Delsarte–Yudin bounds for 44 pure states on ℂP² with the Gaussian core exp(−10r²)

N = 44 pure states of a system with 3 levels act as classical particles. Unit vectors x and y have the distance r = √(1 − |⟨x,y⟩|²). The energy E sums exp(−10r²) over all 946 pairs, and E₀ is its minimum.

Bounds are rounded outwards (lower ones down, upper ones up). Gaps come from the printed bounds.

With t = |⟨x,y⟩|², a pair has f(t) = exp(10t − 10). The zonal polynomials of ℂP² are P₁ = (3t − 1)/2, P₂ = (10t² − 8t + 1)/3, P₃ = (35t³ − 45t² + 15t − 1)/4, P₄ = (126t⁴ − 224t³ + 126t² − 24t + 1)/5, P₅ = (462t⁵ − 1050t⁴ + 840t³ − 280t² + 35t − 1)/6, … By the addition theorem, each structure factor S_k = 1 + (1/22) Σ_pairs P_k(t) is a sum of squares. For h = Σ c_k P_k,
E = 968 c₀ − 22 h(1) + Σ_pairs (f − h) + 22 Σ_(k≥1) c_k S_k,
so E₀ ≥ 968 c₀ − 22 h(1) if h ≤ f and c₁, c₂, … ≥ 0.

Where should h touch f? The uniform moments are ⟨t^j⟩ = 1/3, 1/6, 1/10, 1/15, 1/21, … If S₁ to S_m vanished, a particle's 43 partners would have Σ t^j = 44⟨t^j⟩ − 1 = 41/3, 19/3, 17/5, 29/15, 23/21, … up to j = m. Rule m, the Gauss or Radau quadrature for these sums, puts w partners at each root t of a polynomial. As f's derivatives are nonnegative, its Hermite interpolant there is an h ≤ f. Each has c_k ≥ 0, and proves E₀ ≥ 22 Σ w f. The last column is the rule's own 1 + Σ w P_(m+1)(t), which no real configuration can make negative. All entries are calculated from the unrounded t and w.
m | polynomial | t (w) | f(t) | lower bound | S_(m+1)
1 | 129t − 41 | 0.318 (43) | 0.001090 | 1.03 | −6.6
2 | t(41t − 19) | 0 (13.51), 0.463 (29.49) | 4.540×10⁻⁵, 0.004673 | 3.04 | −4.1
3 | 175t² − 122t + 13 | 0.131 (24.54), 0.566 (18.46) | 0.0001687, 0.01302 | 5.377 | −0.84
4 | t(65t² − 50t + 7) | 0 (4.19), 0.184 (22.55), 0.585 (16.26) | 4.540×10⁻⁵, 0.0002859, 0.01580 | 5.798 | 2.0
At m = 5, 35t³ − 15t + 2 has a root outside (0, 1). Rule 4 has S₆ = 2.8, S₇ = −1.3, S₈ = 1.5, S₉ = 1.1, S₁₀ = 1.3.

For an explicit h of degree 4, round the nodes to 0, 0.2, 0.2, 0.6, 0.6 (doubled where h is tangent). Calculated unrounded and shown to 6 decimals, f's divided differences are
order 0: 0.000045, 0.000335, 0.000335, 0.018316, 0.018316
order 1: 0.00145, 0.003355, 0.04495, 0.183156
order 2: 0.009522, 0.10399, 0.345515
order 3: 0.157447, 0.603813
order 4: 0.743945
h = 0.000045 + 0.00145t + 0.009522t(t − 0.2) + 0.157447t(t − 0.2)² + 0.743945t(t − 0.2)²(t − 0.6)
= 0.000045 − 0.012011t + 0.154847t² − 0.586498t³ + 0.743945t⁴
= 0.012796 + 0.066705 P₁ + 0.107184 P₂ + 0.084122 P₃ + 0.029522 P₄.
Here f − h = t(t − 0.2)²(t − 0.6)² f⁽⁵⁾(ξ)/120 ≥ 0, h(1) = 0.300329 and E₀ ≥ 5.77.

Rule 4 violates S₇ ≥ 0. Linear programs go further, with h ≤ f proved in interval arithmetic.
degree | k > 4 held at S_k ≈ 0 | nearest shells t (w) with w ≥ 0.01, uncertified | lower bound | next S_k ≤ −0.002 (k ≤ 18) | seconds
7 | 7 | 0.047 (8.47), 0.212 (18.74), 0.589 (15.79) | 5.847 | – | 0.03

The best of 1000 numerical descents has, numerically, 18 kinds of site, with t from 0.005 to 0.645. Its verified energy gives 5.847 ≤ E₀ ≤ 6.041. Relative to the upper bound, the gap is 83% at degree 1, 50% at 2, 11% at 3, 4.0% at 4 and 3.2% at 7.

Of the remaining gap of 0.194, Σ (f − h) supplies 60.7% (all shares are uncertified, and from unrounded values). Here the trial's pairs are assigned to the relaxed optimum's nearest shell in t:
r | partners, relaxed | partners, trial | share of gap
0.641 | 15.8 | 15.82 | 42.9%
0.887 | 18.7 | 16.05 | 15.0%
0.976 | 8.47 | 11.14 | 2.8%
The S_k supply 39.3%. Forbidding P_k at degree 7 adds the last column to the relative gap. A 0 means zero within the solvers' tolerance.
k | c_k | relaxed S_k | trial S_k | share of gap | loss
1 | 0.0641 | 0 | 0.00011 | 0.1% | 95%
2 | 0.102 | 0 | 0.0013 | 1.5% | 73%
3 | 0.0782 | 0 | 0.0045 | 4.0% | 45%
4 | 0.0268 | 0 | 0.062 | 18.8% | 5.8%
5 | 0 | 2.2 | 2.4 | 0% | 0
6 | 0 | 2.0 | 1.3 | 0% | 0
7 | 0.00237 | 0 | 0.55 | 14.9% | 0.81%

No slack term can exceed the gap, so a ground state has every r ≥ 0.31 (by interval bounds on the last f − h; the trial's least is 0.596) and S₁ ≤ 0.194/(22c₁) ≤ 0.14.